Weighted clusters for the spin-1/2 Heisenberg model in a field on the frustrated bilayer kagome lattice, J = (1, 0.3, 1), h = 1.2

Spins 1/2 sit on the infinite frustrated bilayer kagome lattice. Its 2D cell has six sites (A1 to A6), and A3(−1,1) is A3 shifted by (−1,1) cells. Each cell's 27 bonds form three symmetry classes:
class 1, J₁ = 1: A1–A3, A1–A3(−1,1), A1–A5, A1–A5(0,1), A2–A4, A2–A4(1,−1), A2–A6, A2–A6(1,0), A3–A5, A3–A5(1,0), A4–A6, A4–A6(0,1) (in a layer, making separate nets)
class 2, J₂ = 0.3: A1–A4, A2–A3, A5–A6 (rungs, making dimers)
class 3, J₃ = 1: A1–A2, A1–A2(−1,1), A1–A6, A1–A6(0,1), A2–A5, A2–A5(1,0), A3–A4, A3–A4(1,−1), A3–A6, A3–A6(1,0), A4–A5, A4–A5(0,1) (diagonals between the layers, making a connected net)
H = Σ J Sᵢ·Sⱼ − h Σ Sᶻᵢ counts each bond once, with h = 1.2 and ħ = 1. Bound the ground-state energy per site, e.

Bounds are rounded outwards (lower ones down, upper ones up), and a tiny safety margin can shift even round values. Unless stated otherwise, gaps and percentages come from the printed numbers.

Let c₁, c₂, c₃ be the means of ⟨S·S⟩ over each class and m that of ⟨Sᶻ⟩ over the sites. Then e = 2c₁ + 0.15 c₂ + 2c₃ − 1.2 m. Let each bond take the field (12/83)|J| from each end. One bond splits by its total Sᶻ, with levels −0.75, 0.25, 35/332, 131/332 in classes 1 and 3; −0.225, 0.075, 21/664, 393/3320 in class 2. Term by term, e ≥ −4 × 0.75 − (1/2) × 0.225 = −3.1125.

Any state bounds e from above. These repeat a unit along the given cell vectors, perhaps with commuting or disjoint gates on top, so that interval arithmetic can evaluate them on the infinite lattice.
optimized unit | repeated by | e ≤
six unentangled spins | (1,0) (0,1) | −0.5224
six spins with 27 commuting gates exp(−iθSᶻSᶻ), one a bond, in local axes | (1,0) (0,1) | −0.6548
one 12-site cluster | (1,0) (1,−2) | −0.6302
one 12-site cluster joined by three 4-site gates | (1,0) (1,−2) | −0.6675

For Anderson's cluster bound, spread one cell's total couplings, 12 for c₁, 0.9 for c₂, 12 for c₃ and −7.2 for m, over the matching terms in a cluster, to make an operator W. Averaged over its symmetry copies, ⟨W⟩ = 6e in the ground state, so e ≥ λ/6 for its lowest eigenvalue λ. The weights can be tuned, and other terms added with weights that cancel over equivalent places, since neither changes that average. These are six of 50 clusters tried with tuned weights, each the best trade-off of bound and simplicity in its size range, except V, picked as a weaker contrast:
I, a 5-site simplex: A1, A2, A4, A5, A6
II, a 5-site simplex with two of its 13 neighbours: A1, A2, A4, A5, A6, A5(1,0), A1(1,−1)
III, A1 with eight of its nine neighbours: A1, A3, A5, A5(0,1), A3(−1,1), A2, A6, A6(0,1), A2(−1,1)
IV, a class-2 bond with its eight neighbours: A1, A4, A2, A3, A5, A6, A5(0,1), A6(0,1), A2(−1,1), A3(−1,1)
V, a class-1 triangle with nine of its 15 neighbours: A1, A3, A5, A2, A4, A6, A1(0,−1), A3(−1,0), A5(1,0), A5(0,1), A1(1,−1), A3(−1,1)
VI, a tetrahedron with its ten neighbours: A1, A2, A3, A4, A5, A6, A5(1,0), A5(0,1), A6(1,0), A6(0,1), A1(1,−1), A2(−1,1), A3(−1,1), A4(1,−1)

The table has certified lower bounds on e, with the number of free weights in brackets. The gap is from a row's best bound to the best trial state's energy, relative to that energy's magnitude, 0.6675.
cluster | sites | bonds by class | equal weights | tuned weights | added pair terms | added three-site terms | gap | seconds
I | 5 | 4+2+4 | −1.0826 | −1.0038 (5) | −0.9928 (11) | −0.9626 (24) | 44% | 0.2
II | 7 | 5+2+6 | −1.0884 | −0.8908 (8) | −0.8895 (18) | −0.8723 (44) | 31% | 0.7
III | 9 | 8+4+8 | −1.0376 | −0.8200 (5) | −0.8148 (15) | −0.8083 (52) | 21% | 3
IV | 10 | 12+5+12 | −0.9159 | −0.8158 (4) | −0.8101 (10) | −0.7987 (23) | 20% | 3
V | 12 | 15+3+12 | −0.9359 | −0.8402 (6) | −0.8400 (14) | −0.8303 (53) | 24% | 13
VI | 14 | 18+7+18 | −0.8767 | −0.7912 (14) | −0.7859 (44) | not run | 18% | 19
On VI, tuned weights close 41% of the gap from −0.8767 and added pair terms 2.5%. The 10 sites of IV beat the 12 of V by 0.0316.

Number the sites of VI from 1 to 14. Each row's terms share its weight evenly.
for | terms | equal weight | mean in a ground state of that W | tuned weight
c₁ | 1–3, 2–4 | 4/3 | −0.048 | 2.31
c₁ | 1–5, 2–6, 3–5, 4–6 | 8/3 | −0.230 | 3.46
c₁ | 1–8, 2–9, 3–7, 4–10 | 8/3 | −0.214 | 2.39
c₁ | 1–13, 2–14, 3–11, 4–12 | 8/3 | −0.214 | 2.39
c₁ | 7–11, 8–13, 9–14, 10–12 | 8/3 | −0.250 | 1.45
c₂ | 1–4, 2–3 | 9/35 | 0.250 | 0.26
c₂ | 5–6 | 9/70 | 0.250 | 0.13
c₂ | 7–9, 8–10 | 9/35 | 0.250 | 0.25
c₂ | 11–14, 12–13 | 9/35 | 0.250 | 0.26
c₃ | 1–2, 3–4 | 4/3 | −0.048 | 2.31
c₃ | 1–6, 2–5, 3–6, 4–5 | 8/3 | −0.230 | 3.46
c₃ | 1–10, 2–7, 3–9, 4–8 | 8/3 | −0.214 | 2.39
c₃ | 1–12, 2–11, 3–14, 4–13 | 8/3 | −0.214 | 2.39
c₃ | 7–14, 8–12, 9–11, 10–13 | 8/3 | −0.250 | 1.45
m | 1, 2, 3, 4 | −72/35 | −0.163 | −4.14
m | 5, 6 | −36/35 | 0.367 | −0.72
m | 7, 8, 9, 10 | −72/35 | 0.115 | −1.17
m | 11, 12, 13, 14 | −72/35 | 0.115 | −1.17
Equal weights let m be −0.163 on site 1 but 0.367 on the equivalent site 5. Tuning gives these two terms the weights −1.0 and −0.36, and both means become 0.080 in a mixture of the tuned W's lowest states. For total Sᶻ = −1, 0, 1, 2, 3, W's lowest levels are −4.7231, −4.7461, −4.7469, −4.7467, −4.6456, and no other sector goes below the least of them. With these rounded weights, interval Cholesky factorization proves W ≥ −4.7470, so e ≥ −0.7912.

That optimum still tells apart operators that the lattice makes equivalent. Added terms equalize the sets (a), (b) and (c) in turn, each the best of up to four tried, using five of the 30 further free weights.
set | added terms | mean just before its turn | weight
(a) | SˣSˣ + SʸSʸ on 1–4, 2–3 | 0.165 | 0.446
(a) | SˣSˣ + SʸSʸ on 5–6 | 0.110 | −0.146
(a) | SˣSˣ + SʸSʸ on 7–9, 8–10 | 0.132 | −0.15
(a) | SˣSˣ + SʸSʸ on 11–14, 12–13 | 0.132 | −0.15
(b) | Sᶻ₁Sᶻ₁₁, Sᶻ₄Sᶻ₁₄, Sᶻ₂Sᶻ₁₂, Sᶻ₃Sᶻ₁₃ | 0.043 | 0.286
(b) | Sᶻ₅Sᶻ₇, Sᶻ₅Sᶻ₈, Sᶻ₆Sᶻ₉, Sᶻ₆Sᶻ₁₀ | 0.009 | −0.286
(c) | Sᶻ₁Sᶻ₉, Sᶻ₂Sᶻ₈, Sᶻ₃Sᶻ₁₀, Sᶻ₄Sᶻ₇ | 0.036 | 0.287
(c) | Sᶻ₆Sᶻ₁₁, Sᶻ₅Sᶻ₁₂, Sᶻ₆Sᶻ₁₃, Sᶻ₅Sᶻ₁₄ | 0.006 | −0.287
The 18 earlier weights are now 2.315, 3.481, 2.346, 2.345, 1.513, 0.56, −1.308, 0.828, 0.82, 2.318, 3.481, 2.346, 2.347, 1.508, −3.928, −0.642, −1.315, −1.315. With this rounding, W ≥ −4.7198, so e ≥ −0.7867, a gain of 0.0045. With unrounded weights, the three steps bring 47%, 38% and 15% of the gain. The table's −0.7859 comes from a separate certificate, with all 44 free weights tuned to seven decimals.

The best lower bound is the table's entry for VI with added pair terms, whose certificate isn't printed. So −0.7859 ≤ e ≤ −0.6675, which is 0.1451 to 0.2635 below the unentangled state's −0.5224.
uncertified mean | optimum of cluster VI | best trial state | difference × coefficient in e
c₁ | −0.1840 | −0.1485 | 0.0710
c₂ | 0.2500 | 0.2399 | −0.0015
c₃ | −0.1840 | −0.1389 | 0.0902
m | 0.0727 | 0.1071 | −0.0413
The last column adds up to 0.1184, which is cluster VI's gap.

Retuning cluster IV, without added terms, at other values of h gives these bounds, beside its uncertified means:
h | e ≥ | c₁ | c₂ | c₃ | m
0.45 | −0.7731 | −0.20 | 0.25 | −0.20 | 0.04
0.7 | −0.7837 | −0.20 | 0.25 | −0.20 | 0.05
0.95 | −0.7978 | −0.19 | 0.25 | −0.19 | 0.06
1.45 | −0.8383 | −0.18 | 0.25 | −0.18 | 0.10
1.7 | −0.8662 | −0.17 | 0.25 | −0.17 | 0.12
2.2 | −0.9338 | −0.15 | 0.25 | −0.15 | 0.17
Used as a trial state at another h, the original ground state has energy e + (−m)(h − 1.2), which can't be below that row's bound. Since e ≤ −0.6675, h = 2.2 gives m ≤ (−0.9338 + 0.6675)/(−1) ≤ 0.267 and h = 0.45 gives m ≥ (−0.7731 + 0.6675)/0.75 ≥ −0.141.